Testing a local energy checked on a grid for a quartic single well

(a) A particle on the line has H = −d²/dx² + V with V = x⁴/2 − x²/4 + 9x (ħ²/2m = 1). E₀ is its lowest energy. Let C be the least value of Hξ/ξ at x = −1, 0 and 1, where ξ > 0 has −ξ′/ξ = 2 − 3x². Prove or refute the claim E₀ ≥ C.
(b) As in (a), with V = x⁴/2 − x²/2 + 9x.

Bounds are rounded outwards (lower ones down, upper ones up). Gaps and percentages come from the rounded numbers as printed.

(a) The local energy is x⁴/2 − x²/4 + 9x + (−6x) − (9x⁴ − 12x² + 4) = −17x⁴/2 + 47x²/4 + 3x − 4, with the values
  x = −1: −17/2 + 47/4 − 3 − 4 = −15/4
  x = 0: −4
  x = 1: −17/2 + 47/4 + 3 − 4 = 9/4
so C = −4. But at x = −3 it is −1377/2 + 423/4 − 9 − 4 = −2383/4, which is lower, so Barta's inequality with ξ does not give C.

Take ψ = φ = e^(−3(x + 8/5)²/2), so that ψ′/φ = −3x − 24/5. Averaging over the normalized φ², x is Gaussian with mean −8/5 and variance 1/6, so ⟨x⟩ = −8/5, ⟨x²⟩ = 409/150 and ⟨x⁴⟩ = 68977/7500. Then
  kinetic = ⟨9x² + 144x/5 + 576/25⟩ = 1227/50 − 1152/25 + 576/25 = 3/2
  potential = ⟨x⁴/2 − x²/4 + 9x⟩ = 68977/15000 − 409/600 − 72/5 = −6552/625
and E₀ ≤ 3/2 − 6552/625 = −11229/1250 < −8.983. That is less than C, so the claim is false.

A valid lower bound. For real W(x), integrating ‖ψ′ + Wψ‖² by parts gives H = A†A + U, with A = d/dx + W and U = V + W′ − W². As A†A ≥ 0, E₀ ≥ inf U, and a number lies under U if the difference can be written with no negative term. With W = bx² + a, U = (1/2 − b²)x⁴ − (2ab + 1/4)x² + (2b + 9)x − a², and inf U is largest near a = 1.84 and b = −0.707. For W = 9/5 − 7x²/10,
  W′ = −7x/5 and W² = 49x⁴/100 − 63x²/25 + 81/25
  U = x⁴/100 + 227x²/100 + 38x/5 − 81/25
  U + 143/15 = x⁴/100 + 227x²/100 + 38x/5 + 472/75 = (x + 5/3)²[(1/100)(x − 5/3)² + 1193/900] + (x + 859/540)² + 211/58320 ≥ 0
so E₀ ≥ −143/15 > −9.534.

So −9.534 ≤ E₀ ≤ −8.983, a gap of 19% of the zero-point energy (2.84). Numerically (uncertified) E₀ ≈ −9.0097. On the same scale the lower bound misses it by 18%, and the upper by 0.94%. C = −4 lies above the numerical E₀ by 176% of that scale.

(b) The local energy is x⁴/2 − x²/2 + 9x + (−6x) − (9x⁴ − 12x² + 4) = −17x⁴/2 + 23x²/2 + 3x − 4, with the values
  x = −1: −17/2 + 23/2 − 3 − 4 = −4
  x = 0: −4
  x = 1: −17/2 + 23/2 + 3 − 4 = 2
so C = −4. But at x = −3 it is −1377/2 + 207/2 − 9 − 4 = −598, which is lower, so Barta's inequality with ξ does not give C.

Take ψ = φ = e^(−3(x + 5/3)²/2), so that ψ′/φ = −3x − 5. Averaging over the normalized φ², x is Gaussian with mean −5/3 and variance 1/6, so ⟨x⟩ = −5/3, ⟨x²⟩ = 53/18 and ⟨x⁴⟩ = 3427/324. Then
  kinetic = ⟨9x² + 30x + 25⟩ = 53/2 − 50 + 25 = 3/2
  potential = ⟨x⁴/2 − x²/2 + 9x⟩ = 3427/648 − 53/36 − 15 = −7247/648
and E₀ ≤ 3/2 − 7247/648 = −6275/648 < −9.683. That is less than C, so the claim is false.

A valid lower bound. With W = bx² + a, U = (1/2 − b²)x⁴ − (2ab + 1/2)x² + (2b + 9)x − a², and inf U is largest near a = 1.96 and b = −0.707. For W = 19/10 − 7x²/10,
  W′ = −7x/5 and W² = 49x⁴/100 − 133x²/50 + 361/100
  U = x⁴/100 + 54x²/25 + 38x/5 − 361/100
  U + 41/4 = x⁴/100 + 54x²/25 + 38x/5 + 166/25 = (x + 2)²[(1/100)(x − 2)² + 6/25] + 2(x + 83/50)² + 11/1250 ≥ 0
so E₀ ≥ −41/4 = −10.25.

So −10.250 ≤ E₀ ≤ −9.683, a gap of 20% of the zero-point energy (2.88). Numerically (uncertified) E₀ ≈ −9.7099. On the same scale the lower bound misses it by 19%, and the upper by 0.93%. C = −4 lies above the numerical E₀ by 198% of that scale.